The order of the low levels of He₂H₂⁴⁺ (75° rhombus, R = 1.5 bohr)

Two electrons move in the continuum around fixed nuclei: He(1), H(1), He(2) and H(2) go round a rhombus of side R, whose angle at He(1) is 75°, where R = 1.5. In atomic units Ĥ = h₁ + h₂ + 1/r₁₂, with h = −∇²/2 − 2/r_He(1) − 1/r_H(1) − 2/r_He(2) − 1/r_H(2). Energies omit the nuclear repulsion, 4·2/1.5 + 1/1.826 + 4/2.38 ≈ 7.562. The point group is D2h, with He(1) at (1.19, 0, 0), H(1) at (0, 0.91, 0), He(2) at (−1.19, 0, 0) and H(2) at (0, −0.91, 0). Levels are numbered 1¹Ag, 2¹Ag, … in each sector. How much of their order can be proved?

Bounds are rounded outwards (lower ones down, upper ones up). Gaps come from the printed numbers.

The states of h below −0.88 are counted by the eigenvalues above 1 of its Birman–Schwinger kernel. Expanding that in 2024 Sturmians, with a bound on the rest, shows that eigenvalue number 29 is at most 0.97, so there are only 28: 7×ag + 5×b₃u + 5×b₂u + 4×b₁u + 2×b₁g + 2×b₂g + 2×b₃g + au. Gaussian orbitals |i⟩ approximate those, and 2×b₃u + 3×ag + 2×b₂u + b₁u + b₁g + b₂g + b₃g more allow for correlation. Bounds on their residuals prove h ≥ Σ eᵢ|i⟩⟨i| − 0.88(1 − P), where P projects on all 39. These are the main ones used below, with their radius about the centre of charge, their mean inverse distance from each kind of centre (which shows where they sit) and their e:

orbital | √⟨r²⟩ | ⟨1/r_He(1)⟩ | ⟨1/r_H(1)⟩ | e
1ag | 1.19 | 1.09 | 0.84 | −4.507
1b₃u | 1.38 | 1.30 | 0.67 | −4.050
1b₂u | 1.45 | 0.63 | 1.02 | −2.960
2ag | 1.48 | 0.95 | 0.86 | −2.762
1b₁u | 1.7 | 0.60 | 0.64 | −2.481
3ag | 2.4 | 0.51 | 0.53 | −2.002
1b₁g | 2.1 | 0.58 | 0.57 | −1.931

Without repulsion a configuration has its bare energy, the sum of its e. A state with an electron outside P is only known to lie above −4.507 − 0.88 = −5.387, a ceiling on every bound from these orbitals. Bazley's projection restores part of the repulsion: by Cauchy–Schwarz, 1/r₁₂ is at least the operator that is (Q r₁₂ Q)⁻¹ on a set Q of configurations and 0 elsewhere, so that replacement lowers every level. Here Q holds all 1521 products, and the true Ĥ in the same space gives upper bounds (43 s). Each gap is relative to the level's distance below the one-electron ion at −4.505.

level | leading configuration (uncertified) | its bare energy | lower | upper | gap
1¹Ag | (1ag)² 90% | −4.507 − 4.507 = −9.014 | −8.294 | −8.271 | 0.61%
1³B₃u | 1ag 1b₃u 99% | −4.507 − 4.050 = −8.557 | −8.061 | −8.053 | 0.23%
1¹B₃u | 1ag 1b₃u 94% | −4.507 − 4.050 = −8.557 | −7.546 | −7.476 | 2.4%
2¹Ag | (1b₃u)² 79% | −4.050 − 4.050 = −8.100 | −7.297 | −7.243 | 2.0%
1³B₂u | 1ag 1b₂u 99% | −4.507 − 2.960 = −7.467 | −6.899 | −6.890 | 0.38%
1¹B₂u | 1ag 1b₂u 96% | −4.507 − 2.960 = −7.467 | −6.761 | −6.732 | 1.3%
1³Ag | 1ag 2ag 99% | −4.507 − 2.762 = −7.269 | −6.666 | −6.650 | 0.75%
1³B₁u | 1ag 1b₁u 98% | −4.507 − 2.481 = −6.988 | −6.461 | −6.441 | 1.0%
3¹Ag | 1ag 2ag 84% | −4.507 − 2.762 = −7.269 | −6.450 | −6.374 | 4.1%
1³B₁g | 1b₃u 1b₂u 98% | −4.050 − 2.960 = −7.010 | −6.440 | −6.429 | 0.57%
1¹B₁g | 1b₃u 1b₂u 92% | −4.050 − 2.960 = −7.010 | −6.438 | −6.424 | 0.73%
1¹B₁u | 1ag 1b₁u 95% | −4.507 − 2.481 = −6.988 | −6.387 | −6.345 | 2.3%
2³B₃u | 1b₃u 2ag 98% | −4.050 − 2.762 = −6.812 | −6.261 | −6.247 | 0.80%
2³Ag | 1ag 3ag 96% | −4.507 − 2.002 = −6.509 | −6.077 | −6.068 | 0.58%
1¹B₂g | 1b₃u 1b₁u 70% | −4.050 − 2.481 = −6.531 | −6.046 | −6.032 | 0.92%
4¹Ag | 1ag 3ag 92% | −4.507 − 2.002 = −6.509 | −6.031 | −6.012 | 1.3%
1³B₂g | 1b₃u 1b₁u 82% | −4.050 − 2.481 = −6.531 | −6.028 | −6.012 | 1.1%
2¹B₃u | 1b₃u 2ag 88% | −4.050 − 2.762 = −6.812 | −6.016 | −5.940 | 5.3%
2³B₁g | 1ag 1b₁g 95% | −4.507 − 1.931 = −6.438 | −5.945 | −5.930 | 1.1%
2¹B₁g | 1ag 1b₁g 87% | −4.507 − 1.931 = −6.438 | −5.888 | −5.853 | 2.6%

The same calculation puts every other level at −5.837 or above, so exactly 11·1 + 9·3 = 38 states lie lower, counting each level's spin and spatial degeneracy. The proved order is 1¹Ag < 1³B₃u < 1¹B₃u < 2¹Ag < 1³B₂u < 1¹B₂u < 1³Ag < {1³B₁u, 3¹Ag, 1³B₁g, 1¹B₁g, 1¹B₁u} < 2³B₃u < 2³Ag < 1¹B₂g < {4¹Ag, 1³B₂g, 2¹B₃u, 2³B₁g} < 2¹B₁g, with chains of overlapping enclosures in braces. Within braces, 1³B₁u lies below 1³B₁g and 1¹B₁g; 1³B₁g and 1¹B₁g lie below 1¹B₁u; 4¹Ag and 1³B₂g lie below 2³B₁g. Repulsion puts 2³Ag below 2¹B₃u, although 1ag 3ag starts 0.303 above 1b₃u 2ag.

Separate Temple–Lehmann bounds with correlated Gaussians narrow 1¹Ag to [−8.2734160, −8.2733189], 1³B₃u to [−8.0538179, −8.0537966] and 1¹B₃u to [−7.4837185, −7.4836277].

Where one configuration makes up at least half of both a triplet and a singlet of the same symmetry, the best of these enclosures test Hund's rule. The means are those of the pure configuration in each spin:

configuration | levels | ⟨r₁₂⟩ | ⟨1/r₁₂⟩ | singlet − triplet | lower level
1ag 1b₃u | 1³B₃u, 1¹B₃u | 2.17, 1.12 | 0.512, 1.20 | [0.5700781, 0.5701902] | triplet
1ag 1b₂u | 1³B₂u, 1¹B₂u | 1.92, 1.59 | 0.595, 0.808 | [0.129, 0.167] | triplet
1ag 2ag | 1³Ag, 3¹Ag | 1.80, 1.67 | 0.636, 0.897 | [0.200, 0.292] | triplet
1ag 1b₁u | 1³B₁u, 1¹B₁u | 2.03, 1.80 | 0.569, 0.704 | [0.054, 0.116] | triplet
1b₃u 1b₂u | 1³B₁g, 1¹B₁g | 1.90, 1.87 | 0.602, 0.653 | [−0.009, 0.016] | undecided
1b₃u 2ag | 2³B₃u, 2¹B₃u | 2.11, 1.55 | 0.576, 0.933 | [0.231, 0.321] | triplet
1ag 3ag | 2³Ag, 4¹Ag | 2.49, 2.43 | 0.466, 0.554 | [0.037, 0.065] | triplet
1b₃u 1b₁u | 1³B₂g, 1¹B₂g | 2.04, 2.02 | 0.567, 0.623 | [−0.034, −0.004] | singlet
1ag 1b₁g | 2³B₁g, 2¹B₁g | 2.24, 2.20 | 0.529, 0.603 | [0.042, 0.092] | triplet